Closed-form bounds for a 15-site piece of the square lattice in the Hubbard model

The sites, with one orbital each, lie on a square grid:

 1   2   3   4   5
 6   7   8   9  10
11  12  13  14  15

The 22 nearest-neighbour bonds are 1–2–3–4–5, 6–7–8–9–10, 11–12–13–14–15, 1–6, 2–7, 3–8, 4–9, 5–10, 6–11, 7–12, 8–13, 9–14 and 10–15. The Hamiltonian is H = −t Σ hᵢⱼ + U Σ nᵢ↑nᵢ↓, where hᵢⱼ = Σσ (c†ᵢσ cⱼσ + h.c.) hops along a bond. Here t = 1 and U = 12, so energies are in units of t.

We bracket E₀, the lowest energy of this finite lattice model with 15 electrons, from the bond graph and its spectrum. Working figures are rounded, while bounds come from interval arithmetic.

Bounds are rounded outwards (lower ones down, upper ones up), and working figures to the nearest. Gaps and percentages come from the printed bounds, and a percentage after “at least” is rounded down.

The graph is bipartite, with the eight sites 1, 3, 5, 7, 9, 11, 13 and 15 on one sublattice and seven on the other, so by Lieb's theorem the ground state has spin 1/2. Its adjacency matrix A has one zero eigenvalue, and the others are ±x, where y = x² solves y⁷ − 22y⁶ + 169y⁵ − 570y⁴ + 875y³ − 554y² + 107y − 6 = 0. So x = 3.14626, 2.41421, 1.73205, 1.41421, 1, 0.41421 and 0.31784. Dropping the repulsion gives E₀ ≥ −2Σx ≥ −20.878.

Langer and Mattis's bound splits H − 45 by spin, into two copies of Tσ + 3Σsᵢ(nᵢσ − ½), where Tσ is one spin's hopping and sᵢ = 2nᵢ,−σ − 1 = ±1 is conserved. With s the diagonal matrix of those signs, each is at least −½tr√(A² + 9 − 3(As + sA)). Changing sign on one sublattice reverses only the last term, so by concavity it can be dropped:
E₀ ≥ 45 − tr√(A² + 9) ≈ 45 − 2(4.3473 + 3.8508 + 3.4641 + 3.3166 + 3.1623 + 3.0285 + 3.0168) − 3 = −6.3728, and the certified bound is E₀ ≥ −6.373.

Counting closed walks avoids the eigenvalues. From tr A² = 44, Jensen's inequality gives E₀ ≥ 45 − 15√(44/15 + 9) ≥ −6.817. The graph has 22 bonds, 46 two-bond paths, 98 three-bond paths, 20 three-armed stars, eight 4-cycles, 40 tailed 4-cycles and 10 6-cycles, so tr A⁴ = 2×22 + 4×46 + 8×8 = 292 and tr A⁶ = 2×22 + 12×46 + 6×98 + 12×20 + 48×8 + 12×40 + 12×10 = 2408. The Gauss rule with these moments of y = x² has nodes at the roots of 611y² − 5818y + 5172, 0.992 and 8.530, with weights 11.137 and 3.863. It can only overestimate √(y + 9), whose fourth derivative is negative, so E₀ ≥ −6.379, which recovers 99% of the 0.444 that Jensen lost.

For upper bounds, let the two spins fill the negative levels of −A with opposite staggered potentials ±Δ. At Δ = 5.8, with ω = √(x² + Δ²), each eigenvalue ±x contributes −x²/ω to the hopping energy and Δ/ω to the total staggered moment.

x | eigenvalues | ω | x²/ω | Δ/ω
3.14626 | 2 | 6.59841 | 1.50020 | 0.87900
2.41421 | 2 | 6.28239 | 0.92774 | 0.92322
1.73205 | 2 | 6.05310 | 0.49561 | 0.95819
1.41421 | 2 | 5.96992 | 0.33501 | 0.97154
1.00000 | 2 | 5.88558 | 0.16991 | 0.98546
0.41421 | 2 | 5.81477 | 0.02951 | 0.99746
0.31784 | 2 | 5.80870 | 0.01739 | 0.99850
0.00000 | 1 | 5.80000 | 0.00000 | 1.00000

The hopping energy is −6.95074, and the moment per site is m = 0.961783. Each site's double occupancy is (1 − mᵢ²)/4, and uneven moments only lower the total, so this spin-density wave's repulsion is at most 45(1 − m²) ≈ 3.37381, and E₀ ≤ −3.576. A self-consistent unrestricted determinant reaches −3.579, with |n↑ − n↓| = 0.97 (1, 5, 11, 15), 0.96 (2, 3, 4, 6, 10, 12, 13, 14) and 0.95 (7, 8, 9) on the sites in brackets.

A product of singlets puts the two-electron ground state on 2–3, 4–5, 6–11, 7–12, 8–13, 9–14 and 10–15 (6 − √40 = −0.32456 each), and leaves one electron on site 1. The other 15 bonds average to zero, so E₀ ≤ −2.271.

With the unrestricted determinant, −6.373 ≤ E₀ ≤ −3.579, a gap of 78% of that state's binding energy from separate sites. A matrix-product state of bond dimension 200 reaches −4.388, so at least 28% of that gap is on the upper side. Redoing the closed-form constructions at other U gives:

U | E₀ ≥ | ≤ spin-density wave | ≤ product of singlets | gap to the best of these
0.5 | −19.259 | −19.010 | −12.358 | 1.3%
1 | −17.877 | −17.164 | −10.930 | 4.2%
2 | −15.628 | −13.762 | −8.652 | 14%
4 | −12.385 | −9.208 | −5.798 | 35%
8 | −8.525 | −5.213 | −3.304 | 64%
16 | −5.040 | −2.711 | −1.723 | 86%